Four strictly correlated electrons in a Gaussian cloud with a power-law core

In continuous three-dimensional space, four electrons have a density ρ that is the sum of a part ∝ (1 + r²/4)⁻⁴, holding 3, and a part ∝ exp(−r²/25), holding 1. Pairs at distance d repel with w = 1/d. V is the least mean repulsion of any plan, a joint distribution of the 4 positions with density ρ.

Bounds on V are rounded outwards (lower ones down, upper ones up), and percentages come from the printed numbers. Each ⟨1/r⟩_k is rounded up.

A simple plan puts electron k in the k-th concentric shell of unit charge, in a random direction. By Newton's theorem it sees the inner ones as central charges, so V ≤ Σ(k − 1)⟨1/r⟩_k ≤ 1·0.692 + 2·0.421 + 3·0.185 ≤ 2.09.

Upper bounds. The mean number N(r) within r is 1, 2, … at r = 1.15, 1.83, 3.41. Cut ρ into 1600 thin shells of equal weight, deal them into 400 equally likely configurations, optimize each one's angles and rotate it at random. Placing electrons at N(r) = t, 1 + t, 2 + t, … for 0 < t < 1 gives V ≤ 1.67143, the zigzag t, 2 − t, 2 + t, 4 − t gives 1.63453, and annealing the deal gives 1.62704 (2 s).

Lower bounds. Suppose w ≥ g = u(r) + u(r′) + Σ_{l≤L} K_l(r, r′) P_l(cos θ) at all radii and mutual angles θ, where each kernel K_l is positive semidefinite. Summed over all pairs and self-pairs, its term is a sum of squared multipole moments, which average at least those of ρ (zero for l > 0). So V ≥ 3∫ρu + ½∬ρρK₀ − ½Σ∫ρK_l(r, r). A semidefinite program finds g in 18 radial splines, and interval arithmetic checks it everywhere, lowering it slightly where needed. Gaps to the best plan are relative to its repulsion:
L | unknowns | V ≥ | gap | time | g at r = r′ = 1.8
0 | 171 | 1.43450 | 12% | 3 s | 0.278
1 | 342 | 1.62667 | 0.023% | 6 s | 0.381 + 0.122 cos θ
2 | 513 | no gain | 0.023% | 7 s | 0.381 + 0.122 cos θ
3 | 684 | no gain | 0.023% | 13 s | 0.381 + 0.122 cos θ
Terms of g under 0.0005 in size are left out.

So 1.62667 ≤ V ≤ 1.62704. What follows is uncertified.

The bound's derivative approximates the Kantorovich potential v = δV/δρ; a trap −v would balance the repulsion. The last three columns are averages over the best plan, for an electron at r and for the count within r:
r | N(r) | ρ | v − v(7.7) | r² × outward force | distance to nearest neighbour | count's variance
0.57 | 0.20 | 0.22 | 1.08 | 0.07 | 2.2 | 0.16
0.9 | 0.60 | 0.15 | 0.998 | 0.22 | 2.1 | 0.24
1.1 | 0.92 | 0.11 | 0.941 | 0.35 | 2.1 | 0.15
1.4 | 1.40 | 0.063 | 0.852 | 0.58 | 2.3 | 0.24
1.7 | 1.83 | 0.036 | 0.765 | 0.82 | 2.3 | 0.32
2 | 2.18 | 0.020 | 0.683 | 1.05 | 2.4 | 0.31
2.5 | 2.59 | 0.0082 | 0.560 | 1.41 | 2.8 | 0.25
3.4 | 3.00 | 0.0022 | 0.386 | 1.92 | 3.3 | 0.07
5.1 | 3.41 | 0.00060 | 0.173 | 2.44 | 4.7 | 0.24
7.7 | 3.80 | 0.00014 | 0 | 2.76 | 7.2 | 0.16

How closely the rounded series for g follow w at r = r′ = 1.8:
θ | w | L = 1 | L = 2 | L = 3
15° | 2.128 | 0.499 | 0.499 | 0.499
30° | 1.073 | 0.487 | 0.487 | 0.487
45° | 0.726 | 0.467 | 0.467 | 0.467
60° | 0.556 | 0.442 | 0.442 | 0.442
75° | 0.456 | 0.413 | 0.413 | 0.413
90° | 0.393 | 0.381 | 0.381 | 0.381
105° | 0.350 | 0.349 | 0.349 | 0.349
120° | 0.321 | 0.320 | 0.320 | 0.320
150° | 0.288 | 0.275 | 0.275 | 0.275
180° | 0.278 | 0.259 | 0.259 | 0.259

Each program's dual is a relaxed pair distribution. In any plan 4 + 2⟨Σ_{i<j} P_l(cos θ)⟩ is a mean square, but these distributions need to keep it nonnegative only for l ≤ L:
l | L = 1 | L = 2 | L = 3 | plan
1 | 0.5 | 0.5 | 0.5 | 0.5
2 | 3 | 3 | 3 | 4
3 | 5 | 5 | 5 | 5
4 | 5 | 5 | 5 | 4
5 | 3 | 3 | 3 | 3
6 | 6 | 6 | 6 | 5

Some of the plan's configurations, as radii and angles from the outermost, with their repulsion before rounding:
4.4 at 0°, 2.4 at 129°, 2.0 at 118°, 0.45 at 18°: repulsion 1.67
5.7 at 0°, 2.2 at 137°, 1.7 at 111°, 0.67 at 29°: repulsion 1.63
6.9 at 0°, 2.0 at 132°, 1.6 at 108°, 0.83 at 36°: repulsion 1.59
6.8 at 0°, 2.2 at 150°, 1.3 at 88°, 0.96 at 59°: repulsion 1.60
4.3 at 0°, 3.2 at 162°, 1.1 at 88°, 0.94 at 81°: repulsion 1.68